Bounds from closed walks for the mass-imbalanced Hubbard model on a two-dimensional net with hexagons and two sites per cell at n = 1

Spin-½ electrons move on an infinite two-dimensional lattice with sites A and B in each cell. Each cell's bonds, with the far end's cell offset in brackets, are of two types:
  α: A–B, B–A(1,0), with t↑ = 1, t↓ = 0.6
  β: A–A(1,1), with t↑ = 2, t↓ = 1.2
Coordination numbers are 4 for A, and 2 for B.

  H = Σ_bonds [−t↑ T↑_ij − t↓ T↓_ij] + Σ_sites U d_i,

with T↑_ij = c†_i↑ c_j↑ + h.c., T↓_ij = c†_i↓ c_j↓ + h.c., n_i = n_i↑ + n_i↓ and d_i = n_i↑ n_i↓. Here U = 1. There is n = 1 electron per site, with any magnetization, and e is the ground-state energy per site. What do closed walks prove about e and ⟨d⟩?

Bounds are rounded outwards (lower ones down, upper ones up). Gaps come from the printed bounds, as does the percentage after “at least”, which is rounded down.

The Langer–Mattis bound. The lattice is bipartite, so averaging over particle–hole conjugation makes every ⟨n_iσ⟩ = ½. Then b_iσ = (2n_i,−σ − 1)c_iσ has {b, b†} = 1 and ⟨{c, b†}⟩ = 0, so c and b obey Pauli's principle as two orbitals would. Since d = (c†b + b†c)/4 + n_σ/2, H is quadratic in them apart from U/4 per site, and a level ε of the spin-up hopping matrix gives the block [[ε, 5/32], [5/32, 0]] for spin up and 0.6 times that for spin down, with U shared in the ratio of the hoppings. Filling the negative levels gives
  e ≥ 0.25 − avg √(0.64ε² + 0.0625),
where avg is the mean over that matrix's spectrum. The Fermi sea of the mean hopping in a staggered magnetic field ±Δ has ⟨d_i⟩ = ¼ − m_i², m_i being its staggered shift of ⟨n_i↑⟩. With |U|m² ≥ 2Δm − Δ²/|U|,
  e ≤ 0.25 + Δ² − avg √(0.64ε² + Δ²).

At wave vector k the levels solve ε² + (4 cos(k₁ + k₂))ε − 2 − 2 cos k₁ = 0. Let w count the walks of j steps to each site, weighted by the product of their t. Then Σw², averaged over the start, is M_2j = avg ε^2j.
  From A, by j:
    1: 2 on A(−1,−1), A(1,1); 1 on B(−1,0), B. Σw² = 10.
    2: 10 on A; 4 on A(−2,−2), A(2,2); 2 on B(−2,−1), B(−1,−1), B(0,1), B(1,1); 1 on A(−1,0), A(1,0). Σw² = 150.
    3: 32 on A(−1,−1), A(1,1); 11 on B(−1,0), B; 8 on A(−3,−3), A(3,3); 4 on B(−3,−2), B(−2,−2), A(−2,−1), A(0,−1), A(0,1), B(1,2), A(2,1), B(2,2); 1 on B(−2,0), B(1,0). Σw² = 2548.
    4: 150 on A; 88 on A(−2,−2), A(2,2); 36 on 4 sites; 28 on A(−1,0), A(1,0); 16 on A(−4,−4), A(4,4); 12 on 4 sites; 8 on 4 sites; 4 on 4 sites; 1 on A(−2,0), A(2,0). Σw² = 46150.
    5: 548 on A(−1,−1), A(1,1); 224 on A(−3,−3), A(3,3); 178 on B(−1,0), B; 120 on 4 sites; 100 on 4 sites; 32 on 6 sites; 29 on B(−2,0), B(1,0); 16 on 4 sites; 12 on 4 sites; 6 on 4 sites; 1 on B(−3,0), B(2,0). Σw² = 871500.
  From B, by j:
    1: 1 on A, A(1,0). Σw² = 2.
    2: 2 on A(−1,−1), A(0,−1), B, A(1,1), A(2,1); 1 on B(−1,0), B(1,0). Σw² = 22.
    3: 11 on A, A(1,0); 4 on A(−2,−2), A(−1,−2), B(−1,−1), B(1,1), A(2,2), A(3,2); 2 on B(−2,−1), B(0,−1), B(0,1), B(2,1); 1 on A(−1,0), A(2,0). Σw² = 356.
    4: 36 on 4 sites; 22 on B; 12 on B(−1,0), B(1,0); 8 on 6 sites; 4 on 8 sites; 1 on B(−2,0), B(2,0). Σw² = 6470.
    5: 178 on A, A(1,0); 100 on 4 sites; 72 on B(−1,−1), B(1,1); 40 on 4 sites; 29 on A(−1,0), A(2,0); 16 on 6 sites; 12 on 4 sites; 8 on 4 sites; 4 on 4 sites; 1 on A(−2,0), A(3,0). Σw² = 124252.
    6: 668 on 4 sites; 356 on B; 256 on 4 sites; 207 on B(−1,0), B(1,0); 200 on B(−2,−2), B(2,2); 126 on 4 sites; 112 on 4 sites; 32 on 10 sites; 30 on B(−2,0), B(2,0); 16 on 4 sites; 12 on 4 sites; 6 on 4 sites; 1 on B(−3,0), B(3,0). Σw² = 2466940.
Carried on to j = 6, this gives M_2 = (10 + 2)/2 = 6, M_4 = (150 + 22)/2 = 86, M_6 = (2548 + 356)/2 = 1452, M_8 = (46150 + 6470)/2 = 26310, M_10 = 497876 and M_12 = 9715580.

In x = ε², the square root has negative even derivatives and positive odd ones. So Gauss's quadrature overestimates its mean, and Radau's, with an extra node at x = 0, underestimates it.
  One Gauss node, at M_2: e ≥ 0.25 − √(0.64 × 6 + 0.0625) ≥ −1.7255.
  One Radau node, at M_4/M_2 = 43/3 with weight M_2²/M_4 = 18/43, and Δ = 0.3: 0.25 + 0.09 − (25/43) × 0.3 − (18/43)√(0.64 × 43/3 + 0.09) gives e ≤ −1.1084.
More nodes are zeros of the orthogonal polynomials P_(j+1) = εP_j − a_j P_(j−1), with a_j = 6, 25/3, 329/75, 52203/8225, ≈6.2312, ≈5.7461. Numbers marked ≈ are rounded from exact fractions, which the later steps use. An equation with ≈ has rounded coefficients, and the nodes solve the exact one. Each sum is of weight × square root, and its bound is certified from unrounded values.
  Gauss, to M_6: 25x² − 468x + 658 = 0 at 1.53123 and 17.18877; 0.71459 × 1.02102 + 0.28541 × 3.32616 ≈ 1.67893, so e ≥ −1.4290.
  Radau, to M_8, Δ = 0.25: 329x² − 8247x + 38589 = 0 at 6.22509 and 18.84178; 0.45093 × 0.25000 + 0.34442 × 2.01161 + 0.20465 × 3.48156 ≈ 1.51807, so e ≤ −1.2055.
  Gauss, to M_10: x³ − 31.298x² + 233.94x − 164.01 ≈ 0 at 0.78053, 10.49327 and 20.02428; 0.60465 × 0.74969 + 0.25061 × 2.60350 + 0.14474 × 3.58860 ≈ 1.62518, so e ≥ −1.3752.
  Radau, to M_12, Δ = 0.22: x³ − 37.044x² + 377.98x − 837.98 ≈ 0 at 3.05767, 13.15747 and 20.82907; 0.36268 × 0.22000 + 0.31614 × 1.41609 + 0.21593 × 2.91019 + 0.10525 × 3.65773 ≈ 1.54085, so e ≤ −1.2424.
Walks of 16 steps give −1.3565 ≤ e ≤ −1.2604, and of 24 steps give −1.3437 ≤ e ≤ −1.2751, and of 32 steps give −1.3393 ≤ e ≤ −1.2801, in <0.1 s. By Radau's rule the lower formula is at most −1.3342.

Anderson's bound instead spreads one cell of H − μN over equivalent terms of an operator h on the sites A00 A01 B01 A11 B11 A22, numbered from 1, and takes its lowest level over all particle numbers. Sites are named by position, so B10 is site B of cell (1,0). The best weights, at μ = 0.5, round to
  h = −0.07 T↓_23 − 0.63 T↓_34 − 0.5 T↓_45 − 1.2(T↓_14 + T↓_46)/2 − 0.07 T↑_23 − 1.04 T↑_34 − 0.89 T↑_45 − 2(T↑_14 + T↑_46)/2 − 0.08 d_2 + 1.08 d_4 + d_3 + 0.04 n_2 − 0.54 n_4 − 0.5 n_3.
With 0, 1, 2, … electrons the lowest levels are about 0.00, −2.33, −3.57, −3.831, −3.831, −3.831, −3.831, −3.831, −3.831, −3.831, −3.57, −2.33, 0.00. The proved minimum gives e ≥ [−3.8313 + 0.5 × 2]/2 ≥ −1.4157. A separate certificate, not shown, has less rounded coefficients, and its own minimum over all particle numbers gives −1.4156.
Below, U varies, and the best bounds' gap is relative to |upper bound|.
U | Langer–Mattis | cluster | upper bound | gap
0.25 | −1.4879 | −1.5511 | −1.4571 | 2.1%
0.5 | −1.4337 | −1.5041 | −1.3974 | 2.6%
1 | −1.3393 | −1.4156 | −1.2801 | 4.6%
2 | −1.1886 | −1.2577 | −1.0633 | 12%
4 | −0.9699 | −1.0035 | −0.7516 | 29%
The cluster is better in no row. At large U the two formulas tend to −7.68/|U| and −3.84/|U|.

At U = 1, a Hartree–Fock state in a doubled cell (local spins up to 0.22, hardly any net spin, densities that differ by up to 0.07 on equivalent sites) improves the upper bound to −1.2920, so at least 20% of the gap between the two 32-step bounds lies on the upper side. Thus −1.3393 ≤ e ≤ −1.2920. The lower bound comes from walks of 32 steps, by a separate certificate that is not shown. Since e is concave in U with slope ⟨d⟩, the chord to U = 4 gives ⟨d⟩ ≥ (−0.9699 + 1.2920)/3 ≥ 0.107, and that to U = 0 gives ⟨d⟩ ≤ (−1.2920 + 1.5475)/1 ≤ 0.256, no better than the obvious ¼. The bound −1.5475 at U = 0 is from the same Gauss rule. Uncertified, the 32-step lower bound's slope is 0.173, and the best trial state has 0.224.